How much charge puts FHe¹⁰⁺'s 3dδ level at −7.03125?

An electron in ℝ³ has H = −½Δ − λ(9/r_A + 2/r_B) in atomic units, with A and B fixed 0.4 apart. 3dδ is the lowest level with axial angular momentum 2. We enclose the coupling λ at which its energy is −7.03125.

Bounds are rounded outwards (lower ones down, upper ones up), and the denominator ⟨P·WP⟩ is rounded down. Gaps come from the printed bounds.

Put ξ = (r_A+r_B)/0.4, η = (r_B−r_A)/0.4 and ψ = (x+iy)²e^(−0.75ξ)P(ξ,η), with AB along z. Times 2r_Ar_B, the equation becomes LP = λWP, with W = 4.4ξ + 2.8η ≥ 1.6 and
LP = −(ξ²−1)(P_ξξ − 1.5P_ξ) − 6ξ(P_ξ − 0.75P) − (1−η²)(P_ηη − 0.5625P) + 6ηP_η.
L is symmetric for the weight [(ξ²−1)(1−η²)]²e^(−1.5ξ), under which ξ and η are independent, with ⟨ξ⟩ = 145/39, ⟨ξ²⟩ = 619/39, ⟨η²⟩ = 1/7, ⟨η⁴⟩ = 1/21, ⟨η⁶⟩ = 5/231 and ⟨η⁸⟩ = 5/429.

λ is the lowest eigenvalue of this problem, and Temple's bound needs a floor ρ under the second. The values of 1/λ are the eigenvalues of the attraction relative to −½Δ + 7.03125. For one charge Z they are (4/15)Z times 1/3 (once), 1/4, 1/5, …, from hydrogen's levels at m = 2. By Weyl's inequality, the sum's second is at most A's second plus B's first. So 1/λ₂ ≤ (12/5)(1/4) + (8/15)(1/3), and ρ = 9/7 will do. Adding the two top ones already gives λ ≥ 45/44.

L acts as
L(1) = 0.5625 + 4.5ξ − 0.5625η²,
L(η) = 6.5625η + 4.5ξη − 0.5625η³,
L(η²) = −2 + 14.5625η² + 4.5ξη² − 0.5625η⁴,
so P = 6 + 3η + η² has LP = 1.375 + 27ξ + 19.6875η + 13.5ξη + 11.1875η² + 4.5ξη² − 1.6875η³ − 0.5625η⁴ and WP = 26.4ξ + 16.8η + 13.2ξη + 8.4η² + 4.4ξη² + 2.8η³.
Then ⟨P·LP⟩/⟨P·WP⟩ ≈ 679.8887/653.9789, the mean, is between 1.03961 and 1.03962, so λ ≤ 1.03962. The residual f = LP − 1.04WP is
1.375 − 0.456ξ + 2.2155η − 0.228ξη + 2.4515η² − 0.076ξη² − 4.5995η³ − 0.5625η⁴.
Averaged over η, f² is about 3.199 − 1.639ξ + 0.2255ξ², and its exact coefficients give ⟨f²⟩ ≤ 0.685. The variance is at most ⟨f²/W⟩/⟨P·WP⟩, and W ≥ 1.6 puts that under 0.685/(1.6×653.9789) ≤ 0.000655. Temple's bound, mean − variance/(ρ − mean), is λ ≥ 1.03961 − 0.000655/(9/7 − 1.03962) ≥ 1.0369.

Goerisch's device recovers what W ≥ 1.6 wastes: for any polynomial w, ⟨f²/W⟩ ≤ 2⟨fw⟩ − ⟨Ww²⟩ + ⟨(f−Ww)²⟩/1.6. From 0.429 at w = 0, the best w of degrees (0,1) in ξ and η gives 0.375 (λ ≥ 1.03727), (1,2) gives 0.168 (λ ≥ 1.03856), (1,4) gives 0.0934 (λ ≥ 1.03902), (2,6) gives 0.0588 (λ ≥ 1.03924) and (4,8) gives 0.0473 (λ ≥ 1.03931).

At w = 0, dropping any term but the 6 from 6 + 3η + η² leaves [0.81, 1.06] without 3η and [1.021, 1.041] without η².

Lehmann's method maximizes Temple's bound over all P of given degrees in ξ and η, still with ρ = 9/7. The small w has the same degrees as P, and the large w, which the gap refers to, one more in ξ and two more in η. Each row raises whichever degree turns out to help more.
degrees | λ ≥ (small w) | λ ≥ (large w) | λ ≤ | gap/λ | time
(0,0) | 0.845 | 1.021 | 1.053 | 3.1% | 1 ms
(0,1) | 1.0270 | 1.0376 | 1.0401 | 0.24% | 2 ms
(0,2) | 1.03777 | 1.03911 | 1.03961 | 0.048% | 3 ms
(1,2) | 1.03902 | 1.03938 | 1.03952 | 0.013% | 8 ms
(2,2) | 1.039206 | 1.039441 | 1.039508 | 0.0064% | 10 ms
(2,3) | 1.039438 | 1.039476 | 1.039501 | 0.0024% | 30 ms
(3,3) | 1.0394791 | 1.0394919 | 1.0394996 | 0.00074% | 50 ms
(4,3) | 1.0394901 | 1.0394963 | 1.0394993 | 0.00029% | 70 ms
(5,3) | 1.0394935 | 1.0394978 | 1.0394993 | 0.00014% | 0.1 s

By scaling, charges 9 and 2 at the distance 0.4λ have the energy (−7.03125)/λ². By the virial theorem, distance times energy falls as they part, so FHe¹⁰⁺ at 0.4 has 3dδ above (−7.03125)/1.039497 ≥ −6.765.